Ising model on the breathing pyrochlore lattice, with J₁, J₂, Y and h

The infinite breathing pyrochlore lattice has sites (0,0,0), (2,2,0), (2,0,2), (0,2,2), repeated with periods (5,5,0), (5,0,5) and (0,5,5), with metric R² = x² + y² + z². Each site has a spin σ = ±1, and H = Σ J σᵢσⱼ + Σ Y σᵢσⱼσₖσₗ − Σ h σᵢ, counting each pair once, with couplings labelled by symmetry class. Y acts on every image of the regular tetrahedron (0,0,0), (2,2,0), (2,0,2), (0,2,2) (1/4 per site).

class | R² | example | pairs per site
1 | 8 | (0,0,0) to (2,2,0) | 3/2
2 | 18 | (−3,−3,0) to (0,0,0) | 3/2

Bound the ground-state energy per site, E₀, for (J₁, J₂, Y, h) = (4, 1, 1, 7), (−2, 1, 1, 2) and (4, −1, 2, 3).

With spatial averages M = ⟨σ⟩, C = ⟨σᵢσⱼ⟩ and U = ⟨σᵢσⱼσₖσₗ⟩, the energy per site is E = (3/2)J₁C₁ + (3/2)J₂C₂ + (1/4)YU − hM. An inequality that holds in every state of a small cluster can be averaged over all the cluster's symmetry images. That makes it a linear constraint on these moments in any configuration, periodic or not. Below, a, b, c, … are the values on a cluster's sites, in order, and brackets give the classes of their pairs. Each step adds a constraint that the last optimum violates, and minimizes E again. The steps were picked from a wider search, with the final certificate known.

For (4, 1, 1, 7), E = −7M + 6C₁ + (3/2)C₂ + (1/4)U. Term by term, E ≥ −59/4 at the moments (M, C₁, C₂, U) = (1, −1, −1, −1).
On the pair a (0,0,0), b (2,2,0) [in class 1], L₁ = ⟨(1−a)(1−b)⟩ = 1 − 2M + C₁ ≥ 0. It was −2 at the last optimum; now linear programming gives E ≥ −31/4 at (0, −1, −1, −1).
On the equilateral triangle a (0,0,0), b (2,2,0), c (2,0,2) [all pairs in class 1], ⟨(a+b+c)²⟩ = 3 + 6C₁ ≥ 1, as the sum is odd, so L₂ = 1 + 3C₁ ≥ 0. It was −2; now E ≥ −73/12 at (1/3, −1/3, −1, −1).
On (−3,−3,0), (0,0,0) [in class 2], L₃ = ⟨(1−a)(1−b)⟩ = 1 − 2M + C₂ ≥ 0. It was −2/3; now E ≥ −61/12 at (1/3, −1/3, −1/3, −1).
On the regular tetrahedron a (0,0,0), b (2,2,0), c (2,0,2), d (0,2,2) [all pairs in class 1], ⟨(a+b+c+d−1)²⟩ = 5 − 8M + 12C₁ ≥ 1, so L₄ = 1 − 2M + 3C₁ ≥ 0. It was −2/3; now E ≥ −15/4 at (1/2, 0, 0, −1).
The certificate is E + 15/4 = (3/2)L₃ + 2L₄ + (1/4)(1 + U), in which no term is negative. From above, a search of periodic cells suggests σ = −1 only where x + y ≡ 4 mod 5 (4-site cell). Per cell 3 of 6 and 3 of 6 pairs are antiparallel, which matches the optimum, so E₀ = −15/4.
Relative to the ordering energy (a uniformly random configuration’s energy minus this one’s), 15/4, the gap went 293%, 107%, 62%, 36%, 0, and dropping one constraint reopens it to 40% (L₃) or 36% (L₄). For general couplings the multipliers are (3h − 3J₁ − 9J₂)/4 on L₁, 3J₂/2 on L₃, (3J₁ + 3J₂ − h)/4 on L₄ and Y/4 on (1 + U). Varying h alone, the proof holds for 7 ≤ h ≤ 15.

For (−2, 1, 1, 2), E = −2M − 3C₁ + (3/2)C₂ + (1/4)U. With L₁ to L₄, E ≥ −19/4 at (0, 1, −1, −1).
On (−3,0,−3), (−3,−3,0), (0,0,0) [all pairs in class 2], (a+b+c)² ≥ 1 gives L₅ = 1 + 3C₂ ≥ 0. It was −2; now E ≥ −53/12 at (1/3, 1, −1/3, −1).
On the regular tetrahedron a (0,−3,−3), b (−3,0,−3), c (−3,−3,0), d (0,0,0) [all pairs in class 2], ⟨(a+b+c+d−1)²⟩ = 5 − 8M + 12C₂ ≥ 1, so L₆ = 1 − 2M + 3C₂ ≥ 0. It was −2/3; now E ≥ −17/4 at (1/2, 1, 0, −1).
On the regular tetrahedron a (0,0,0), b (2,2,0), c (2,0,2), d (0,2,2), add these lines, whose means follow the arrows:
  −(ab + ac + ad + bc + bd + cd) → −6C₁
  3abcd → 3U
Over 2⁴ states the least sum is −3, so L₇ = 1 − 2C₁ + U ≥ 0. It was −2; now E ≥ −15/4 at (1/2, 1, 0, 1).
The certificate is E + 15/4 = (3/4)L₃ + (1/4)L₆ + (1/4)L₇ + (5/2)(1 − C₁). Take σ = −1 only at (0,0,0), (2,2,0), (2,0,2), (0,2,2), with periods (10,0,0), (0,10,0), (0,0,10) (16-site cell). Per cell 0 of 24 and 12 of 24 pairs are antiparallel, which matches the optimum, so E₀ = −15/4.
Relative to the ordering energy, 15/4, the gap went 27%, 18%, 13%, 0, and dropping one constraint reopens it to 13% (L₃), 4.4% (L₆) or 13% (L₇). As U = 1 + L₇ − 2(1 − C₁), and U ≤ 1 always, any configuration within ε of E₀ has 1 − (4/5)ε ≤ U ≤ 1.

For (4, −1, 2, 3), E = −3M + 6C₁ − (3/2)C₂ + (1/2)U. With L₁ to L₇, E ≥ −4 at (0, −1/3, 1, −1).
On the regular tetrahedron a (0,0,0), b (2,2,0), c (2,0,2), d (0,2,2) [all pairs in class 1; abcd in U], ⟨(1−a)(1−b)(1−c)(1−d) + (1+a)(1+b)(1+c)(1+d)⟩ = 2 + 12C₁ + 2U, so L₈ = 1 + 6C₁ + U ≥ 0. It was −2; now E ≥ −7/2 at (1/2, 0, 1, −1).
The certificate is E + 7/2 = (3/4)L₁ + (3/4)L₄ + (1/2)L₈ + (3/2)(1 − C₂). Take σ = −1 only at (0,−3,−3), (−3,0,−3), (−3,−3,0), (0,0,0), with periods (10,0,0), (0,10,0), (0,0,10) (16-site cell). Per cell 12 of 24 and 0 of 24 pairs are antiparallel, which matches the optimum, so E₀ = −7/2.
Relative to the ordering energy, 7/2, the gap went 14%, 0, and dropping one constraint reopens it to 14% (L₄) or 14% (L₈). Dropping just L₁ costs nothing. The simpler choice of σ = −1 only where y ≡ 0, 7 mod 10 (8-site cell) has moments (0, −1/3, 1, 1), so the certificate's nonzero term is L₁ = 2/3, and it lies (3/4)·(2/3) = 1/2 above the lower bound.

The searches whose results were kept took 0.7 s.